A sum of squares for spinless fermions on a star with six arms

The c are fermion operators, and n = c†c. There are N particles. Enclose the lowest eigenvalue E₀ of
  (a) H = n₁n₂ + n₁n₃ + n₁n₄ + n₁n₅ + n₁n₆ + n₁n₇ − (2c†₁c₂ + 2c†₁c₃ + 2c†₁c₄ + 2c†₁c₅ + 2c†₁c₆ + 2c†₁c₇ + h.c.); N = 3
  (b) H = −2n₁n₂ + 3n₁n₃ − 2n₁n₄ − 2n₁n₅ − 2n₁n₆ + 3n₁n₇ − (2c†₁c₂ + 2c†₁c₃ + 2c†₁c₄ + 2c†₁c₅ + 2c†₁c₆ + c†₁c₇ + h.c.); N = 3

Bounds are rounded outwards (lower ones down, upper ones up). Unless stated otherwise, percentages come from the rounded numbers as printed.

(a) The aim is to write the energy as a constant plus squares A†A, whose means cannot be negative. H is unchanged by complex conjugation and the site permutations (2 3 4 5 6 7) and (2 3). Average the ground state over the group that these generate, and write ≃ between operators that then have equal means. Then H ≃ −24c†₁c₂ + 6n₁n₂. Take
  A₁ = 8c₁ − 3c₂ − 4c₃ − 4c₄ − 4c₅ − 3c₆ − 4c₇ + 5n₆c₁
    A₁†A₁ = 64n₁ + 9n₂ + 16n₃ + 16n₄ + 16n₅ + 9n₆ + 16n₇ + 105n₁n₆ − (24c†₁c₂ + 32c†₁c₃ + 32c†₁c₄ + 32c†₁c₅ + 24c†₁c₆ + 32c†₁c₇ − 12c†₂c₃ − 12c†₂c₄ − 12c†₂c₅ − 9c†₂c₆ − 12c†₂c₇ − 16c†₃c₄ − 16c†₃c₅ − 12c†₃c₆ − 16c†₃c₇ − 16c†₄c₅ − 12c†₄c₆ − 16c†₄c₇ − 12c†₅c₆ − 16c†₅c₇ − 12c†₆c₇ + 15n₆c†₁c₂ + 20n₆c†₁c₃ + 20n₆c†₁c₄ + 20n₆c†₁c₅ + 20n₆c†₁c₇ + h.c.) ≃ 64n₁ + 82n₂ − 352c†₁c₂ + 402c†₂c₃ + 105n₁n₂ − 190n₂c†₁c₃
  A₂ = 9c†₁ + 4c†₂ + 4c†₃ + 4c†₄ + 3c†₅ + 3c†₆ + 4c†₇ − n₁c†₂ + n₁c†₅ − 5n₂c†₁
    A₂†A₂ = 163 − 81n₁ − 81n₂ − 16n₃ − 16n₄ − 9n₅ − 9n₆ − 16n₇ + 72n₁n₂ − 7n₁n₅ − (12c†₁c₂ + 36c†₁c₃ + 36c†₁c₄ + 36c†₁c₅ + 27c†₁c₆ + 36c†₁c₇ + 16c†₂c₃ + 16c†₂c₄ + 12c†₂c₅ + 12c†₂c₆ + 16c†₂c₇ + 16c†₃c₄ + 12c†₃c₅ + 12c†₃c₆ + 16c†₃c₇ + 12c†₄c₅ + 12c†₄c₆ + 16c†₄c₇ + 9c†₅c₆ + 12c†₅c₇ + 12c†₆c₇ − 4n₁c†₂c₃ − 4n₁c†₂c₄ − 3n₁c†₂c₆ − 4n₁c†₂c₇ + 4n₁c†₃c₅ + 4n₁c†₄c₅ + 3n₁c†₅c₆ + 4n₁c†₅c₇ − 20n₂c†₁c₃ − 20n₂c†₁c₄ − 20n₂c†₁c₅ − 15n₂c†₁c₆ − 20n₂c†₁c₇ + h.c.) ≃ 163 − 81n₁ − 147n₂ − 366c†₁c₂ − 402c†₂c₃ + 65n₁n₂ + 190n₂c†₁c₃
  (Σn − 3) ≃ −3 + n₁ + 6n₂, whose mean is 0
Let W = A₁†A₁ + A₂†A₂ + 11(Σn − 3), and compare it with the energy term by term:
operator | coefficient in W | in 30H
c†₁c₂ | −352 − 366 = −718 | −720
n₁n₂ | 105 + 65 = 170 | 180
n₁ | 64 − 81 + 11 = −6 | 0
n₂ | 82 − 147 + 11·6 = 1 | 0
c†₂c₃ | 402 − 402 = 0 | 0
n₂c†₁c₃ | −190 + 190 = 0 | 0
1 | 163 + 11·(−3) = 130 | 0
So 30H ≃ W − 130 + 6n₁ − n₂ − 2c†₁c₂ + 10n₁n₂. As ⟨W⟩ ≥ 0 and products of n's have means in [0, 1] and the other terms in [−½, ½], E₀ ≥ (−130 − 1 − 1)/30 = −22/5 = −4.4.

For an upper bound, fill the orthogonal orbitals (0, 1, −2, −2, 1, −1, 3), (2, 1, 1, 1, 1, 1, 1) and (0, 2, 0, 0, 0, −1, −1). Then γᵢⱼ = ⟨c†ᵢcⱼ⟩ is the sum of vᵢvⱼ/|v|² over the orbitals v, so γ₁₁ = 2/5, γ₂₂ = 49/60, γ₃₃ = γ₄₄ = 3/10, γ₅₅ = 3/20, γ₆₆ = 19/60, γ₇₇ = 43/60, γ₁₂ = γ₁₃ = γ₁₄ = γ₁₅ = γ₁₆ = γ₁₇ = 1/5. By Wick's theorem, ⟨nᵢnⱼ⟩ = γᵢᵢγⱼⱼ − γᵢⱼ², so ⟨n₁n₂⟩ = 43/150, ⟨n₁n₃⟩ = ⟨n₁n₄⟩ = 2/25, ⟨n₁n₅⟩ = 1/50, ⟨n₁n₆⟩ = 13/150, ⟨n₁n₇⟩ = 37/150. This gives −24·(1/5) = −24/5 from the hopping and 43/150 + 2·(2/25) + 1/50 + 13/150 + 37/150 = 4/5 from the interaction. So ⟨H⟩ = −4.

Hence −4.4 ≤ E₀ ≤ −4, a gap of 8.3% of the energy that the trial state gains by hopping (4.8). Numerically (uncertified) E₀ ≈ −4.0000, so the lower bound has all of the slack. Of the unrounded lower bound's slack in the ground state, in shares rounded to add up, the squares in turn hold 24%, 35%, and the leftover terms 41%.

(b) H is unchanged by complex conjugation and the site permutations (2 4 5 6) and (2 4). Average the ground state over the group that these generate, and write ≃ between operators that then have equal means. Then H ≃ −16c†₁c₂ − 4c†₁c₃ − 2c†₁c₇ − 8n₁n₂ + 3n₁n₃ + 3n₁n₇. Take
  A₁ = 10c₁ − 3c₂ − 3c₃ − 3c₄ − 3c₅ − 5c₆ − 2c₇ − 2n₁c₄ + 2n₁c₆ − 8n₆c₁
    A₁†A₁ = 100n₁ + 9n₂ + 9n₃ + 9n₄ + 9n₅ + 25n₆ + 4n₇ + 16n₁n₄ − 112n₁n₆ − (30c†₁c₂ + 30c†₁c₃ + 30c†₁c₄ + 30c†₁c₅ + 50c†₁c₆ + 20c†₁c₇ − 9c†₂c₃ − 9c†₂c₄ − 9c†₂c₅ − 15c†₂c₆ − 6c†₂c₇ − 9c†₃c₄ − 9c†₃c₅ − 15c†₃c₆ − 6c†₃c₇ − 9c†₄c₅ − 15c†₄c₆ − 6c†₄c₇ − 15c†₅c₆ − 6c†₅c₇ − 10c†₆c₇ − 6n₁c†₂c₄ + 6n₁c†₂c₆ − 6n₁c†₃c₄ + 6n₁c†₃c₆ − 6n₁c†₄c₅ − 4n₁c†₄c₇ + 6n₁c†₅c₆ + 4n₁c†₆c₇ − 24n₆c†₁c₂ − 24n₆c†₁c₃ − 24n₆c†₁c₄ − 24n₆c†₁c₅ − 16n₆c†₁c₇ + h.c.) ≃ 100n₁ + 52n₂ + 9n₃ + 4n₇ − 280c†₁c₂ − 60c†₁c₃ − 40c†₁c₇ + 84c†₂c₃ + 144c†₂c₄ + 56c†₂c₇ + 12c†₃c₇ − 96n₁n₂ + 48n₂c†₁c₃ + 144n₂c†₁c₄ + 32n₂c†₁c₇
  A₂ = 8c†₁ + 5c†₂ + 3c†₃ + 3c†₄ + 3c†₅ + 3c†₆ + 2c†₇ + 8n₂c†₁
    A₂†A₂ = 129 − 64n₁ + 167n₂ − 9n₃ − 9n₄ − 9n₅ − 9n₆ − 4n₇ − 192n₁n₂ − (80c†₁c₂ + 24c†₁c₃ + 24c†₁c₄ + 24c†₁c₅ + 24c†₁c₆ + 16c†₁c₇ + 15c†₂c₃ + 15c†₂c₄ + 15c†₂c₅ + 15c†₂c₆ + 10c†₂c₇ + 9c†₃c₄ + 9c†₃c₅ + 9c†₃c₆ + 6c†₃c₇ + 9c†₄c₅ + 9c†₄c₆ + 6c†₄c₇ + 9c†₅c₆ + 6c†₅c₇ + 6c†₆c₇ + 24n₂c†₁c₃ + 24n₂c†₁c₄ + 24n₂c†₁c₅ + 24n₂c†₁c₆ + 16n₂c†₁c₇ + h.c.) ≃ 129 − 64n₁ + 140n₂ − 9n₃ − 4n₇ − 304c†₁c₂ − 48c†₁c₃ − 32c†₁c₇ − 84c†₂c₃ − 144c†₂c₄ − 56c†₂c₇ − 12c†₃c₇ − 192n₁n₂ − 48n₂c†₁c₃ − 144n₂c†₁c₄ − 32n₂c†₁c₇
  A₃ = 3n₃ − 2c†₃c₁ (a G condition, as squares of one-body operators are called)
    A₃†A₃ = 4n₁ + 9n₃ − 4n₁n₃ − (6c†₁c₃ + h.c.) ≃ 4n₁ + 9n₃ − 12c†₁c₃ − 4n₁n₃
  (Σn − 3) ≃ −3 + n₁ + 4n₂ + n₃ + n₇, whose mean is 0
Let W = A₁†A₁ + A₂†A₂ + 3A₃†A₃ − 48(Σn − 3):
operator | in W | in 36H
c†₁c₂ | −280 − 304 = −584 | −576
c†₁c₃ | −60 − 48 + 3·(−12) = −144 | −144
c†₁c₇ | −40 − 32 = −72 | −72
n₁n₂ | −96 − 192 = −288 | −288
n₁n₃ | 3·(−4) = −12 | 108
n₁n₇ | 0 | 108
n₁ | 100 − 64 + 3·4 − 48 = 0 | 0
n₂ | 52 + 140 − 48·4 = 0 | 0
c†₂c₃ | 84 − 84 = 0 | 0
c†₂c₄ | 144 − 144 = 0 | 0
c†₂c₇ | 56 − 56 = 0 | 0
n₂c†₁c₄ | 144 − 144 = 0 | 0
n₃ | 9 − 9 + 3·9 − 48 = −21 | 0
c†₃c₇ | 12 − 12 = 0 | 0
n₂c†₁c₃ | 48 − 48 = 0 | 0
n₇ | 4 − 4 − 48 = −48 | 0
n₂c†₁c₇ | 32 − 32 = 0 | 0
1 | 129 − 48·(−3) = 273 | 0
So 36H ≃ W − 273 + 21n₃ + 48n₇ + 8c†₁c₂ + 120n₁n₃ + 108n₁n₇. Thus E₀ ≥ (−273 − 4)/36 = −277/36 ≥ −7.6945.

For an upper bound, fill the orthogonal orbitals (1, 2, 0, 3, −2, −2, 0), (4, −1, 1, 2, 1, 3, 1) and (2, 3, 0, −2, 2, −1, 0). Then γ₁₁ = γ₄₄ = 47/66, γ₂₂ = 41/66, γ₃₃ = γ₇₇ = 1/33, γ₅₅ = 13/33, γ₆₆ = 1/2, γ₁₂ = 8/33, γ₁₃ = γ₁₇ = 4/33, γ₁₄ = 13/66, γ₁₅ = 7/33, γ₁₆ = 2/11. By Wick's theorem, ⟨n₁n₂⟩ = 557/1452, ⟨n₁n₃⟩ = ⟨n₁n₇⟩ = 5/726, ⟨n₁n₄⟩ = 170/363, ⟨n₁n₅⟩ = 57/242, ⟨n₁n₆⟩ = 469/1452. This gives −4·(8/33) − 6·(4/33) − 4·(13/66) − 4·(7/33) − 4·(2/11) = −134/33 from the hopping and −2·(557/1452) + 6·(5/726) − 2·(170/363) − 2·(57/242) − 2·(469/1452) = −1009/363 from the interaction. So ⟨H⟩ = −2483/363 ≤ −6.8402.

Hence −7.6945 ≤ E₀ ≤ −6.8402, a gap of 21% of the energy that the trial state gains by hopping (4.061). Numerically E₀ ≈ −7.0000, so the lower bound has 81% of the slack. The squares hold 42%, 17%, 11%, and the leftover terms 30%.